Beyond T2 with three-electron density matrices: H₃NSH⁺ with N–H1 and N–H2 at 1.2 Å, (6e, 6o)

The model geometry is Cs, with these bond lengths in Å: N–S 1.81; N–H1, N–H2 1.03; N–H3 1.03; S–H4 1.35. Angles: H3–N–S 107°, H1–N–S 112°, H4–S–N 93°. Dihedrals: H1–N–S–H4 62°, H3–N–S–H4 180°. From there N–H1 and N–H2 are set to 1.2 Å, the pieces moving rigidly. H is the Coulomb Hamiltonian of 6 electrons in the 6 natural orbitals of a ¹A′ CASSCF/cc-pVDZ solution, with 10 inner orbitals (8 a′, 2 a″) kept full. This finite model is defined by its integrals in double precision, and its lower bounds say nothing about the continuum.

Orbitals (Cs labels; main atomic weights):
1 (a′): σ(S–H4); S 3p 54%, H4 1s 38%
2 (a′): σ(N–H1, N–H2); N 2p 42%, H1/H2 1s 32%
3 (a″): σ(N–H1, N–H2); N 2p 63%, H1/H2 1s 35%
4 (a″): σ*(N–H1, N–H2); H1/H2 1s 61%, N 2p 34%
5 (a′): σ*(N–H1, N–H2); H1/H2 1s 61%, N 2p 18%
6 (a′): σ*(S–H4); H4 1s 53%, S 3p 36%

The determinant Φ with occupations |222000⟩ lies at −453.9988 hartree. E is H's lowest singlet eigenvalue, in millihartree (mEh) from there, and −E will be called the correlation energy. How much of the gap that the two-electron conditions leave do the four three-electron conditions close, and which of them matter?

Energy bounds are rounded outwards (lower ones down, upper ones up). The gaps and percentages that follow come from the printed numbers, and are rounded up where marked ≤.

⟨H⟩ is linear in the one- and two-electron density matrices (the moments), so its minimum under conditions that every state obeys is a lower bound, here certified in interval arithmetic. The minimizing moments are called the optimum. With annihilators a, occupations n = a†a and their total N, ⟨B†B⟩ ≥ 0 for any linear combination B of monomials aa (D), a†a† (Q) or a†a (G). For aaa (T1) or a†aa (T2), the three-electron terms cancel in ⟨B†B + BB†⟩ ≥ 0. The moments are spin-invariant, and obey the sum rules ⟨X(N − 6)⟩ = ⟨XS_z⟩ = 0 for X = 1 or a†a.

Full CI (95 ¹A′ functions) gives a state Ψ with the leading weights |222000⟩ 0.958, |211110⟩ 0.013, |022002⟩ 0.0099, |220200⟩ 0.0081, |202020⟩ 0.0062, |220020⟩ 0.0021. Ψ proves E ≤ −70.1673 and is numerically exact, so a lower bound's gap to that is its own slack. With two-electron moments alone:
conditions | E ≥ | gap | gap over −E | seconds
DQG | −71.892 | 1.7247 | 2.5% | 0.1
DQG+T1 | −70.441 | 0.2737 | 0.39% | 0.2
DQG+T1+T2 | −70.2109 | 0.0436 | 0.062% | 0.8

T1 and T2 each ask only that a sum of two squares be positive. With three-electron moments as further unknowns, each square can be held positive alone: ⟨B†B⟩ ≥ 0 for B of type aaa (D3) and a†a†a† (Q3), which add up to T1, and a†aa (E3) and a†a†a (F3), which add up to T2. The sum rules, now also with X = a†a†aa, tie the 20 electron triples to the 15 pairs. The unknowns grow from 204 to 1,579, and the new conditions are matrices of these sizes, by spatial symmetry.
operators | a′ | a″
D3, Q3, spin 1/2 | 36 | 34
D3, Q3, spin 3/2 | 8 | 12
E3, F3, spin 1/2 | 112 | 104
E3, F3, spin 3/2 | 44 | 46

Each line below adds some of them to DQG+T1+T2. An eigenvalue is the least value of a condition's mean square over B with coefficients of norm 1, and the last column has those below −10⁻⁵ of the conditions left out, at the optimum found. That optimum is uncertified. Its three-electron moments do not enter ⟨H⟩ and need not be unique, so one violated inequality can sometimes be mended at no cost, even where the whole condition cannot.
added | E ≥ | gap over −E | share of the DQG+T1+T2 gap closed | seconds | eigenvalues
D3 and Q3 | −70.2106 | 0.062% | 0.7% | 5.2 | E3 −0.00065, F3 −0.00063
E3 | −70.1675 | ≤ 0.00029% | 99.5% | 6.4 | Q3 −0.00003, F3 −0.00004
F3 | −70.1675 | ≤ 0.00029% | 99.5% | 7.3 | D3 −0.00004, E3 −0.00004
E3 and F3 | −70.1674 | ≤ 0.00015% | 99.8% | 13 | –
all four | −70.1674 | ≤ 0.00015% | 99.8% | 9.1 | –

With D3 and Q3, the optimum violates E3, for example on orbitals 1 [σ(S–H4)], 2, 3 [σ(N–H1, N–H2)], 4, 5 [σ*(N–H1, N–H2)] and 6 [σ*(S–H4)]. Take B₁ = a†₆↑a₂↑a₁↑, B₂ = a†₁↓a₆↓a₂↑ and B₃ = a†₃↑a₅↑a₄↑.
rounded mean of | Ψ | optimum
B₁†B₁ = n₁↑n₂↑(1−n₆↑) = n₁↑n₂↑ − n₁↑n₂↑n₆↑ | 0.97452 | 0.97439
B₂†B₂ = (1−n₁↓)n₂↑n₆↓ | 0.01013 | 0.01015
B₃†B₃ = (1−n₃↑)n₄↑n₅↑ | 0.00070 | 0.00070
B₁†B₂ = −n₂↑a†₁↑a†₁↓a₆↓a₆↑ | 0.09916 | 0.09914
B₁†B₃ = a†₁↑a†₂↑a₆↑a†₃↑a₅↑a₄↑ = −a†₁↑a†₂↑a†₃↑a₆↑a₅↑a₄↑ | 0.00000 | 0.00170
B₂†B₃ = a†₂↑a†₆↓a₁↓a†₃↑a₅↑a₄↑ = a†₂↑a†₃↑a†₆↓a₅↑a₄↑a₁↓ | 0.00000 | −0.00017
For B = B₁ − 10B₂ − 4B₃, the last column gives ⟨B†B⟩ = 0.97439 + 100×0.01015 + 16×0.00070 − 20×0.09914 − 8×0.00170 − 80×0.00017 = −0.00941, against 0.01552 in Ψ. T2 lets this pass, because the optimum's ⟨BB†⟩ is about 17, which makes up for it. Imposing this 3×3 block alone gains next to nothing.

The optima can be compared with Ψ. In this selection, n with no arrow counts both spins, and S is an orbital's spin.
rounded mean of | Ψ | all four | DQG+T1+T2 | DQG
n₁ | 1.978 | 1.978 | 1.978 | 1.977
n₂ | 1.971 | 1.971 | 1.971 | 1.969
n₃ | 1.966 | 1.966 | 1.966 | 1.965
n₄ | 0.032 | 0.032 | 0.032 | 0.035
n₅ | 0.031 | 0.031 | 0.031 | 0.031
n₆ | 0.023 | 0.023 | 0.023 | 0.023
a†₆↑a†₆↓a₁↓a₁↑ | −0.101 | −0.101 | −0.101 | −0.101
a†₄↑a†₄↓a₃↓a₃↑ | −0.090 | −0.090 | −0.090 | −0.099
a†₅↑a†₅↓a₂↓a₂↑ | −0.079 | −0.079 | −0.080 | −0.088
S₄·S₅ | −0.009 | −0.009 | −0.009 | −0.008
S₂·S₃ | −0.008 | −0.008 | −0.008 | −0.008

So −70.1674 ≤ E ≤ −70.1673. The three-electron conditions close the gap to 0.0001 mEh, for 11 times the run time.